Contact wells on a ring

(a) A particle on a ring of length 5 has H = −d²/dx² − Σgᵢδ(x − xᵢ) (ħ²/2m = 1), with g = (1, 2, −3, 1, 1) at the points 0, 1, 2, 3, 4. Enclose the lowest energy E₀.
(b) As in (a), with g = (1, 2, −3, 1, 2).
(c) As in (a), with g = (1, 2, −3, 1, 3).

Bounds are rounded outwards (lower ones down, upper ones up). Gaps and percentages come from the rounded numbers as printed.

(a) At fixed values v on the wells, the least ∫(ψ′² + κ²ψ²) is κv·Mv. A stretch of length L adds coth κL to M's diagonal at both ends and −1/sinh κL between them. So E₀ ≥ −κ² exactly when κM − diag g ≥ 0, and as no off-diagonal entry is positive it is enough that κ(Mv)ᵢ ≥ gᵢvᵢ for one positive v. Rational e^κ makes M rational.

κ = ln 5 gives (coth, 1/sinh) = (13/12, 5/12) for L = 1. With v = (1, 1, 1, 1, 1),
  (4/3) ln 5 ≥ 1, as (Mv)₁ = 13/6 − 5/12 − 5/12 = 4/3
  (4/3) ln 5 ≥ 2, as (Mv)₂ = −5/12 + 13/6 − 5/12 = 4/3
  (4/3) ln 5 ≥ −3, as (Mv)₃ = −5/12 + 13/6 − 5/12 = 4/3
  (4/3) ln 5 ≥ 1, as (Mv)₄ = −5/12 + 13/6 − 5/12 = 4/3
  (4/3) ln 5 ≥ 1, as (Mv)₅ = −5/12 − 5/12 + 13/6 = 4/3
so E₀ ≥ −ln²5 > −2.60.

κ = ln(10/3) gives (coth, 1/sinh) = (109/91, 60/91) for L = 1. With v = (4, 5, 1, 2, 3),
  (56/13) ln(10/3) ≥ 4, as (Mv)₁ = 872/91 − 300/91 − 180/91 = 56/13
  (790/91) ln(10/3) ≥ 10, as (Mv)₂ = −240/91 + 1090/91 − 60/91 = 790/91
  −(202/91) ln(10/3) ≥ −3, as (Mv)₃ = −300/91 + 218/91 − 120/91 = −202/91
  (28/13) ln(10/3) ≥ 2, as (Mv)₄ = −60/91 + 436/91 − 180/91 = 28/13
  (42/13) ln(10/3) ≥ 3, as (Mv)₅ = −240/91 − 120/91 + 654/91 = 42/13
so E₀ ≥ −ln²(10/3) > −1.45.

κ = ln(11/4) gives (coth, 1/sinh) = (137/105, 88/105) for L = 1. Then v = (2, 3, 1, 1, 2) has Mv = (36/35, 186/35, −26/35, 2/21, 284/105), and κv·Mv = (72/35 + 558/35 − 26/35 + 2/21 + 568/105) ln(11/4) < 4 + 18 − 3 + 1 + 4 = Σgv². So E₀ ≤ −ln²(11/4) < −1.02.

So −1.45 ≤ E₀ ≤ −1.02, a gap of 36% of |E₀|. Numerically (uncertified) E₀ ≈ −1.195. On the same scale the lower bounds −2.60 and −1.45 miss it by 118% and 21%, and the upper by 15%.

(b) κ = ln 5 gives (coth, 1/sinh) = (13/12, 5/12) for L = 1. With v = (1, 1, 1, 1, 1),
  (4/3) ln 5 ≥ 1, as (Mv)₁ = 13/6 − 5/12 − 5/12 = 4/3
  (4/3) ln 5 ≥ 2, as (Mv)₂ = −5/12 + 13/6 − 5/12 = 4/3
  (4/3) ln 5 ≥ −3, as (Mv)₃ = −5/12 + 13/6 − 5/12 = 4/3
  (4/3) ln 5 ≥ 1, as (Mv)₄ = −5/12 + 13/6 − 5/12 = 4/3
  (4/3) ln 5 ≥ 2, as (Mv)₅ = −5/12 − 5/12 + 13/6 = 4/3
so E₀ ≥ −ln²5 > −2.591.

κ = ln(7/2) gives (coth, 1/sinh) = (53/45, 28/45) for L = 1. With v = (15, 16, 4, 10, 21),
  (554/45) ln(7/2) ≥ 15, as (Mv)₁ = 106/3 − 448/45 − 196/15 = 554/45
  (388/15) ln(7/2) ≥ 32, as (Mv)₂ = −28/3 + 1696/45 − 112/45 = 388/15
  −(304/45) ln(7/2) ≥ −12, as (Mv)₃ = −448/45 + 424/45 − 56/9 = −304/45
  8 ln(7/2) ≥ 10, as (Mv)₄ = −112/45 + 212/9 − 196/15 = 8
  (1526/45) ln(7/2) ≥ 42, as (Mv)₅ = −28/3 − 56/9 + 742/15 = 1526/45
so E₀ ≥ −ln²(7/2) > −1.570.

κ = ln(10/3) gives (coth, 1/sinh) = (109/91, 60/91) for L = 1. Then v = (3, 3, 1, 2, 4) has Mv = (18/7, 414/91, −82/91, 136/91, 44/7), and κv·Mv = (54/7 + 1242/91 − 82/91 + 272/91 + 176/7) ln(10/3) < 9 + 18 − 3 + 4 + 32 = Σgv². So E₀ ≤ −ln²(10/3) < −1.449.

So −1.570 ≤ E₀ ≤ −1.449, a gap of 7.9% of |E₀|. Numerically (uncertified) E₀ ≈ −1.5242. On the same scale the lower bounds −2.591 and −1.570 miss it by 70% and 3.0%, and the upper by 4.9%.

(c) κ = ln 8 gives (coth, 1/sinh) = (65/63, 16/63) for L = 1. With v = (1, 1, 1, 1, 1),
  (14/9) ln 8 ≥ 1, as (Mv)₁ = 130/63 − 16/63 − 16/63 = 14/9
  (14/9) ln 8 ≥ 2, as (Mv)₂ = −16/63 + 130/63 − 16/63 = 14/9
  (14/9) ln 8 ≥ −3, as (Mv)₃ = −16/63 + 130/63 − 16/63 = 14/9
  (14/9) ln 8 ≥ 1, as (Mv)₄ = −16/63 + 130/63 − 16/63 = 14/9
  (14/9) ln 8 ≥ 3, as (Mv)₅ = −16/63 − 16/63 + 130/63 = 14/9
so E₀ ≥ −ln²8 > −4.33.

κ = ln 5 gives (coth, 1/sinh) = (13/12, 5/12) for L = 1. With v = (3, 2, 1, 3, 9),
  (23/12) ln 5 ≥ 3, as (Mv)₁ = 13/2 − 5/6 − 15/4 = 23/12
  (8/3) ln 5 ≥ 4, as (Mv)₂ = −5/4 + 13/3 − 5/12 = 8/3
  (1/12) ln 5 ≥ −3, as (Mv)₃ = −5/6 + 13/6 − 5/4 = 1/12
  (7/3) ln 5 ≥ 3, as (Mv)₄ = −5/12 + 13/2 − 15/4 = 7/3
  17 ln 5 ≥ 27, as (Mv)₅ = −5/4 − 5/4 + 39/2 = 17
so E₀ ≥ −ln²5 > −2.60.

κ = ln(9/2) gives (coth, 1/sinh) = (85/77, 36/77) for L = 1. Then v = (1, 1, 0, 1, 3) has Mv = (26/77, 134/77, −72/77, 62/77, 438/77), and κv·Mv = (26/77 + 134/77 + 62/77 + 1314/77) ln(9/2) < 1 + 2 + 1 + 27 = Σgv². So E₀ ≤ −ln²(9/2) < −2.26.

So −2.60 ≤ E₀ ≤ −2.26, a gap of 14% of |E₀|. Numerically (uncertified) E₀ ≈ −2.473. On the same scale the lower bounds −4.33 and −2.60 miss it by 75% and 5.1%, and the upper by 8.6%.